Closed-walk bounds for the Γ-matrix Kitaev model on a four-coordinated tetragonal net, K = (1, 1, 1)

Spins 3/2, each with five anticommuting Hermitian matrices Γ that square to 1, sit on an infinite four-coordinated tetragonal net. Its 3D cell has eight sites (A1 to A8), and A4(0,0,−1) is A4 shifted by (0,0,−1) cells. Each cell's 16 bonds form three symmetry classes:
class 1, K₁ = 1: A1–A2, A3–A4(0,0,−1), A5–A8, A6–A7 (making dimers)
class 2, K₂ = 1: A1–A3, A1–A5, A2–A4(0,−1,−1), A2–A8(−1,0,0), A3–A6, A4–A7(−1,0,1), A5–A6, A7–A8(0,1,0) (making squares)
class 3, K₃ = 1: A1–A2(0,0,−1), A3–A4, A5–A8(0,0,1), A6–A7(0,0,−1) (making dimers)
A site uses a different Γ for each of its bonds in H = Σ K ΓᵢΓⱼ. Bound the ground-state energy per site, e, without assuming a flux sector.

Bounds are rounded outwards (lower ones down, upper ones up), and any percentage after “over” down. Gaps come from the printed bounds.

Kitaev's mapping turns H into free Majorana fermions with conserved bond signs uᵢⱼ = −uⱼᵢ = ±1. For the best signs, e = −⟨|ε|⟩/2, averaged over the eigenvalues ε of Mᵢⱼ = iKuᵢⱼ. Row sums show |ε| ≤ 4. The moments μₙ = ⟨εⁿ⟩ count closed walks, and odd loops cancel against their reverses. Let w₁, w₂, w₃, w₄, w₅, w₆ be the mean product of iu around these loops, from −1 (π flux) to 1:
w₁: A1–A3–A6–A5, two squares a cell
w₂: A1–A2–A1(0,0,1)–A3(0,0,1)–A4–A3, eight hexagons a cell
w₃: A1–A2–A1(0,0,1)–A3(0,0,1)–A4–A3–A6–A5, 16 octagons a cell
w₄: A1–A2–A1(0,0,1)–A3(0,0,1)–A6(0,0,1)–A7–A6–A5, eight octagons a cell
w₅: A1–A2–A1(0,0,1)–A3(0,0,1)–A6(0,0,1)–A7–A6–A3, eight octagons a cell
w₆: A1–A2–A4(0,−1,−1)–A3(0,−1,0)–A6(0,−1,0)–A7(0,−1,0)–A8–A5, two octagons a cell
With ΣK² = 4 at A1,
  μ₂ = 4
  μ₄ = 28 + 2w₁
  μ₆ = 232 + 36w₁ + 12w₂
  μ₈ = 2094 + 504w₁ + 288w₂ + 32w₃ + 16w₄ + 16w₅ + 4w₆

Cauchy–Schwarz gives e ≥ −√μ₂/2 ≥ −1.0000. An even polynomial that touches t = |ε| from above at 3/2 and 3 uses more:
  8019 + 6075t² − 432t⁴ + 16t⁶ − 13122t = (2t − 3)²(t − 3)²(99 + 36t + 4t²) ≥ 0.
Averaging gives 13122⟨|ε|⟩ ≤ 23935 − 288w₁ + 192w₂, which is at most 24415, at w₁ = −1 and w₂ = 1. So e ≥ −24415/26244 > −0.9304.

For a trial sector, take u = 1 along each bond as listed, but −1 on A3–A4(0,0,−1), A5–A8, A6–A7, A5–A6 and A1–A2(0,0,−1), repeated in every cell. Then w₁ = −1, w₂ = 1, w₃ = −1, w₄ = −1, w₅ = 1 and w₆ = 1, and this sector has μ₄ = 26 and μ₆ = 208. Hölder's inequality gives e ≤ −√(μ₂³/μ₄)/2 ≤ −0.7844, and polynomials under |ε| of degree 8, 12 and 32 give −0.8696, −0.8958 and −0.9123. An uncertified band sum is −0.9134.

Any even polynomial above |ε| on [0, 4] bounds e from below once every loop is given its worst flux. A linear program picks one of each degree, and Sturm's theorem checks it. An entry keeps the bound of an earlier polynomial, of the same or a lower degree, where that is higher. The last two columns describe the uncertified optimum, and like the gap they use the loop relations.
degree | loop types | e ≥ | with loop relations | relative gap to −0.9123 | touches at t | w₁, w₂, w₃, w₄
2 | 0 | −1.0000 | −1.0000 | 9.6% | 2.0 | –
4 | 1 | −0.9619 | −0.9619 | 5.4% | 1.8, 4.0 | −1
6 | 2 | −0.9292 | −0.9292 | 1.9% | 1.3, 2.9 | −1, 1
8 | 6 | −0.9268 | −0.9251 | 1.4% | 1.3, 2.8, 4.0 | −1, 1, −1, −1
10 | 18 | −0.9249 | −0.9187 | 0.70% | 1.1, 2.3, 3.2 | −1, 1, −1, −1
12 | 74 | −0.9249 | −0.9176 | 0.58% | 1.0, 2.2, 3.1, 4.0 | −1, 1, −1, −1
14 | 403 | −0.9249 | −0.9156 | 0.36% | 0.9, 1.8, 2.7, 3.3 | −1, 1, −1, −1
Loops of types 1 and 4 merge into one of type 5, whose sign is their product. That relation requires −w₁ − w₄ − w₅ ≤ 1. Without the relations, the optimum at degree 8 has w₁ = −1, w₄ = −1 and w₅ = −1, which makes the left side 3.

The best lower bound is the table's entry for degree 14 with loop relations, from a separate polynomial that isn't printed. So −0.9156 ≤ e ≤ −0.9123. At degree 14 with the loop relations, w₁ ≥ −0.78 would force e ≥ −0.9120, so over 89% of those squares have π flux; and w₂ ≤ 0.71 would force e ≥ −0.9121, so over 85% of those hexagons have zero flux; and w₃ ≥ −0.68 would force e ≥ −0.9122, so over 84% of those octagons have π flux. Only w₁, w₂ and w₃ were tested in this way.